Replacing the long-range repulsion in an acyclic C₁₂H₁₄ non-Kekulé diradical by a short-range lower bound

The molecule is C₁₂H₁₄, with the SMILES [CH2]C([CH2])=CC(C=C)=CC=CC=C. Its 12 carbons, numbered in that order, have one π orbital each, and the 11 bonds are 1–2–3, 4–5–6–7, 8–9–10–11–12, 2–4 and 5–8. The Hamiltonian is H = −t Σ hᵢⱼ + U Σ nᵢ↑nᵢ↓ + Σ Vᵢⱼ(nᵢ − 1)(nⱼ − 1), where hᵢⱼ = Σσ (c†ᵢσ cⱼσ + h.c.) hops along a bond. Here t = 2.4 eV and U = 11.26 eV. The geometry is idealized as flat, with bonds of 1.4 Å and 120° angles; 3–2–4–5, 2–4–5–6, 8–5–6–7, 4–5–8–9, 5–8–9–10, 8–9–10–11 and 9–10–11–12 are trans. The last sum has each pair of atoms once. At r Å apart, Vᵢⱼ is Ohno's form U/√(1 + (Ur/14.4)²) rounded to 0.01 eV, which at the shortest distances gives 7.59 eV at 1.40 Å, 5.25 eV at 2.425 Å and 4.68 eV at 2.80 Å.

E₀ is the lowest energy of this finite Pariser–Parr–Pople model with 12 π electrons. How much of the repulsion can a short-range model keep, while staying below it as an operator?

Bounds are rounded outwards (lower ones down, upper ones up), and the uniform repulsion W is rounded down. Errors come from the printed numbers.

Up to one-body terms the repulsion is ½Σᵢⱼ Vᵢⱼnᵢnⱼ, with Vᵢᵢ = U. Some of its rows are:
atom 1: 11.26, 7.59, 5.25, 5.25, 4.68, 3.28, 2.77, 5.25, 3.67, 3.28, 2.51, 2.20
atom 2: 7.59, 11.26, 7.59, 7.59, 5.25, 3.67, 3.28, 4.68, 3.28, 2.77, 2.20, 1.92
atom 3: 5.25, 7.59, 11.26, 5.25, 3.67, 2.87, 2.77, 3.28, 2.51, 2.20, 1.82, 1.63
atom 4: 5.25, 7.59, 5.25, 11.26, 7.59, 5.25, 4.68, 5.25, 3.67, 2.87, 2.31, 1.95
atom 5: 4.68, 5.25, 3.67, 7.59, 11.26, 7.59, 5.25, 7.59, 5.25, 3.67, 2.87, 2.31
atom 6: 3.28, 3.67, 2.87, 5.25, 7.59, 11.26, 7.59, 5.25, 4.68, 3.28, 2.77, 2.20

Put xᵢ = nᵢ − 1, so that Σxᵢ = 0; all eigenvalues below are on such neutral vectors. If V − W is positive semidefinite on them, dropping ½x·(V − W)x can only lower the energy. This is Onsager's argument, and it leaves the repulsion W and a one-body potential. The simpler model's ground state, tried in the full H, also gives an upper bound. A uniform on-site W can be as large as V's least eigenvalue, 1.852 eV, whose charge pattern is (0.07, −0.32, 0.08, 0.41, −0.61, 0.36, −0.18, 0.36, −0.21, 0.06, −0.01, −0.02). With W = 1.85 eV, the dropped term's mean in H's numerical ground state is spread over V's eigenvectors as follows.

eigenvalue v | ⟨x²⟩ along it | ½(v − 1.85)⟨x²⟩
1.852 | 0.6782 | 0.001
2.264 | 0.5822 | 0.121
2.587 | 0.5746 | 0.212
3.083 | 0.5469 | 0.337
3.754 | 0.5055 | 0.481
4.908 | 0.3424 | 0.524
5.865 | 0.2384 | 0.479
6.799 | 0.2082 | 0.515
10.612 | 0.1329 | 0.582
14.705 | 0.0637 | 0.409
21.159 | 0.0428 | 0.413

A small semidefinite program then chooses, for each of three ranges, a W that is positive semidefinite on neutral vectors and makes that mean nearly least, and V − W ⪰ 0 is checked exactly after rounding. The longest-ranged W is not shown. The table has each entry where some W isn't 0.

atom or pair | V | W on-site | W up to one bond
1 | 11.26 | 4.57 | 5.56
2 | 11.26 | 0.30 | 4.92
3 | 11.26 | 5.67 | 5.05
4 | 11.26 | 2.96 | 4.07
5 | 11.26 | 0.86 | 3.21
6 | 11.26 | 1.54 | 4.61
7 | 11.26 | 4.06 | 6.44
8 | 11.26 | 2.25 | 2.81
9 | 11.26 | 1.88 | 4.47
10 | 11.26 | 2.73 | 3.34
11 | 11.26 | 1.20 | 4.53
12 | 11.26 | 5.16 | 7.31
1–2 | 7.59 | 0 | 2.00
2–3 | 7.59 | 0 | 1.73
2–4 | 7.59 | 0 | 1.36
4–5 | 7.59 | 0 | 0.88
5–6 | 7.59 | 0 | 1.01
5–8 | 7.59 | 0 | 0.62
6–7 | 7.59 | 0 | 2.09
8–9 | 7.59 | 0 | 1.09
9–10 | 7.59 | 0 | 1.23
10–11 | 7.59 | 0 | 0.57
11–12 | 7.59 | 0 | 2.64

Each interacting model's energy is certified by Barta's inequality in Lieb's cone of spin-reflection-positive states, in about 15 s. The best determinant found, with Sᶻ = 1, gives −21.954 eV, which is 1.376 eV above the last row's upper bound. Errors are measured from that bound, as shares of this correlation energy.

W | largest eigenvalue of V − W | dropped term's mean in H's state | Σ⟨nᵢ↑nᵢ↓⟩ in the simpler model | E₀ ≥ | E₀ ≤ | lower bound's error
none (Hartree) | 21.16 | 7.696 | degenerate | −33.065 | – | 707%
uniform on-site | 19.31 | 4.074 | 2.43 | −28.232 | −22.206 | 356%
on-site | 18.54 | 2.863 | 2.24 | −26.730 | −22.590 | 247%
up to one bond | 13.91 | 1.480 | 2.12 | −24.993 | −23.096 | 121%
up to two bonds | 7.33 | 0.780 | 2.04 | −24.168 | −23.265 | 61%
all of V | 0.00 | 0.000 | 1.96 | −23.331 | −23.330 | –

Cutting V off in the fluctuations x, while keeping the one-body potential, isn't safe. Taking U alone or U and the bonds' Vᵢⱼ as W leaves least eigenvalues of −9.41 and −10.89 eV in V − W, and gives energies of about −13.413 and −25.761 eV, the first of which is above E₀.